The best shape of cluster for the mass-imbalanced Hubbard model on the triangular lattice at n = 1

Spin-½ electrons move on an infinite two-dimensional lattice. The bond vectors, in the lattice basis, are (1,0), (0,1), (1,1). Each site has six bonds.

  H = Σ_bonds [−t↑ T↑_ij − t↓ T↓_ij] + Σ_sites U d_i,

with T↑_ij = c†_i↑ c_j↑ + h.c., T↓_ij = c†_i↓ c_j↓ + h.c., n_i = n_i↑ + n_i↓ and d_i = n_i↑ n_i↓. Here t↑ = 1, t↓ = 0.2 and U = 10. There is n = 1 electron per site, with any magnetization, and e is the ground-state energy per site.

Which of these clusters of six sites gives the highest lower bound on e? Sites are named by position, so 10 is the site at (1,0).
  (a) 01 02 10 11 13 22
  (b) 00 01 02 10 21 22
  (c) 02 10 11 12 22 33
  (d) 00 01 02 10 12 22
  (e) 00 01 10 12 21 22
  (f) 01 02 10 11 12 21
  (g) 00 01 02 10 11 12
  (h) 00 01 10 11 12 21
  (i) 00 01 02 11 12 22

Bounds are rounded outwards (lower ones down, upper ones up), and a tiny safety margin can shift even round values. Gaps come from the printed numbers.

Averaging a ground state over the lattice's symmetries keeps its energy and gives equivalent terms equal means. So if a cluster operator h has the same total coefficient, for each type of term, as one cell of H − μ Σ n_i, then e − μ = ⟨h⟩, which is at least the lowest level λ of h over all sectors of particle number and Sᶻ. Each bound has its own best μ, and a cluster's means refer to a mixture of the lowest states of h with the right density. A cell has three bonds, so with the sites numbered as listed, equal weights are:
cluster | bonds | shape | weight of a bond | of a site
(a) | 12 14 25 34 46 | tree | 3/5 | 1/6
(b) | 12 14 23 45 56 | path | 3/5 | 1/6
(c) | 14 23 34 35 45 56 | triangle, three dangling sites | 1/2 | 1/6
(d) | 12 14 23 25 35 56 | triangle, three dangling sites | 1/2 | 1/6
(e) | 12 13 24 35 46 56 | 6-ring | 1/2 | 1/6
(f) | 12 14 15 25 34 36 45 46 | three triangles | 3/8 | 1/6
(g) | 12 14 15 23 25 26 36 45 56 | four triangles | 1/3 | 1/6
(h) | 12 13 14 24 25 34 36 45 46 | four triangles | 1/3 | 1/6
(i) | 12 14 23 24 25 35 45 46 56 | four triangles | 1/3 | 1/6

Upper bounds come from trial states. Uncorrelated sites, filled at random so as to minimize just the on-site terms, have energy 0. A Hartree–Fock state in a tripled cell (local spins up to 0.48, a net spin of 0.17 per site, densities that differ by up to 0.09 on equivalent sites) gives e ≤ −0.2286. Separate strips holding 5/6 of the bonds, in matrix-product states of bond dimension 50, give e ≤ −0.1827. A gap is the distance from a lower bound to −0.2286, relative to the energy 0.2286 gained over the uncorrelated sites.

Each bound is at its best μ. N lists the particle numbers in one optimal mixture, with uncertified probabilities.
cluster | equal weights | optimized weights | gap | N | seconds
(a) | −0.9629 | −0.7058 | 209% | 5 (0.033), 6 (0.934), 7 (0.033) | 2
(b) | −1.0276 | −0.8802 | 285% | 6 | 0.9
(c) | −0.8152 | −0.5625 | 146% | 6 | 0.9
(d) | −0.8167 | −0.5816 | 154% | 5 (0.035), 6 (0.929), 7 (0.036) | 2
(e) | −0.8760 | −0.8760 | 283% | 6 | 0.6
(f) | −0.5678 | −0.4587 | 101% | 5 (0.01), 6 (0.98), 7 (0.01) | 1
(g) | −0.4928 | −0.4072 | 78% | 6 | 2
(h) | −0.5265 | −0.3731 | 63% | 6 | 1
(i) | −0.5071 | −0.3909 | 71% | 6 | 1

Cluster (h) is best after optimization, while with equal weights (g) is best. Reweighting helps (a) most, by 0.2571.

The weights of (b), at μ = 5.09, round to
  h = −0.3(T↓_12 + T↓_45)/2 − 0.2 T↓_14 − 0.1(T↓_23 + T↓_56)/2 − 1.51(T↑_12 + T↑_45)/2 − 1.02 T↑_14 − 0.47(T↑_23 + T↑_56)/2 + 6.76(d_1 + d_4)/2 + 3.19(d_2 + d_5)/2 + 0.05(d_3 + d_6)/2 − 3.41(n_1 + n_4)/2 − 1.62(n_2 + n_5)/2 − 0.06(n_3 + n_6)/2.
With 0, 1, 2, … electrons the lowest levels are about 0.00, −2.99, −4.51, −5.29, −5.87, −5.938, −5.970, −5.973, −5.941, −5.39, −4.64, −3.14, −0.18. The proved minimum gives e ≥ −5.9729 + 5.09 = −0.8829. A separate certificate, not shown, has less rounded coefficients, and its own minimum over all particle numbers gives −0.8802.

The weights of (i), at μ = 4.84, round to
  h = −0.35(T↓_12 + T↓_14 + T↓_23 + T↓_35 + T↓_46 + T↓_56)/6 − 0.25(T↓_24 + T↓_25 + T↓_45)/3 − 1.52(T↑_12 + T↑_14 + T↑_23 + T↑_35 + T↑_46 + T↑_56)/6 − 1.48(T↑_24 + T↑_25 + T↑_45)/3 + 0.71(d_1 + d_3 + d_6)/3 + 9.29(d_2 + d_4 + d_5)/3 − 0.55(n_1 + n_3 + n_6)/3 − 4.29(n_2 + n_4 + n_5)/3.
The levels are about 0.00, −2.53, −3.74, −4.65, −4.90, −5.11, −5.232, −5.225, −5.17, −5.02, −4.06, −1.87, 0.32. The proved minimum gives e ≥ −5.2322 + 4.84 = −0.3922. A separate certificate with less rounded coefficients gives −0.3909.

For (h), at μ = 4.91, h is the sum over rows of the coefficient times the average of the operators.
operators | equal share | mean at equal shares (uncertified) | optimized coefficient, rounded
T↑_ij, total −3:
  T↑_12, T↑_13 | 2/9 | 0.32 | −0.29
  T↑_14 | 1/9 | 0.32 | −0.51
  T↑_24, T↑_34 | 2/9 | 0.17 | −1.09
  T↑_25, T↑_36 | 2/9 | 0.37 | −0.18
  T↑_45, T↑_46 | 2/9 | 0.32 | −0.93
T↓_ij, total −0.6:
  T↓_12, T↓_13 | 2/9 | 0.19 | −0.11
  T↓_14 | 1/9 | 0.14 | −0.12
  T↓_24, T↓_34 | 2/9 | −0.05 | −0.22
  T↓_25, T↓_36 | 2/9 | 0.25 | −0.05
  T↓_45, T↓_46 | 2/9 | 0.16 | −0.1
d_i, total 10:
  d_1 | 1/6 | 0.01 | 0.76
  d_2, d_3 | 1/3 | 0.07 | 1.85
  d_4 | 1/6 | 0.10 | 7.13
  d_5, d_6 | 1/3 | 0.01 | 0.26
n_i, total −4.91:
  n_1 | 1/6 | 0.92 | −0.39
  n_2, n_3 | 1/3 | 1.05 | −0.88
  n_4 | 1/6 | 1.09 | −3.46
  n_5, n_6 | 1/3 | 0.94 | −0.18
The levels are about 0.00, −3.85, −4.44, −4.86, −5.12, −5.23, −5.286, −5.270, −5.21, −4.96, −4.46, −3.82, 0.18. The proved minimum gives e ≥ −5.2857 + 4.91 = −0.3757. A separate certificate with less rounded coefficients gives −0.3731. Equal weights let ⟨T↓_25⟩ exceed ⟨T↓_24⟩ by 0.30, and the optimum brings both to about 0.12.

The gap 0.1445 of (h) splits among the terms of H by the difference of their uncertified means:
term | coefficient per site | mean in the bound | in the best trial state | part of the gap
T↑_ij | −3 | 0.2258 | 0.1461 | 0.2391
T↓_ij | −0.6 | 0.1213 | 0.0275 | 0.0563
d_i | 10 | 0.0377 | 0.0226 | −0.1510
These approximate parts add up to 0.1444.

Two shapes can share H, each adding its own λ. Pairing (h) with (a), (b), (c), (d), (e), (f), (g) or (i) gains nothing at this precision.

Result: −0.3731 ≤ e ≤ −0.2286, a gap of 63%. The lower bound comes from the separate certificate for cluster (h).

With U set to zero, the optimized bounds become (a) −2.0785, (b) −2.4001, (c) −1.9290, (d) −1.9509, (e) −2.4001, (f) −1.6895, (g) −1.5868, (h) −1.6100 and (i) −1.6493, so now (g) is best.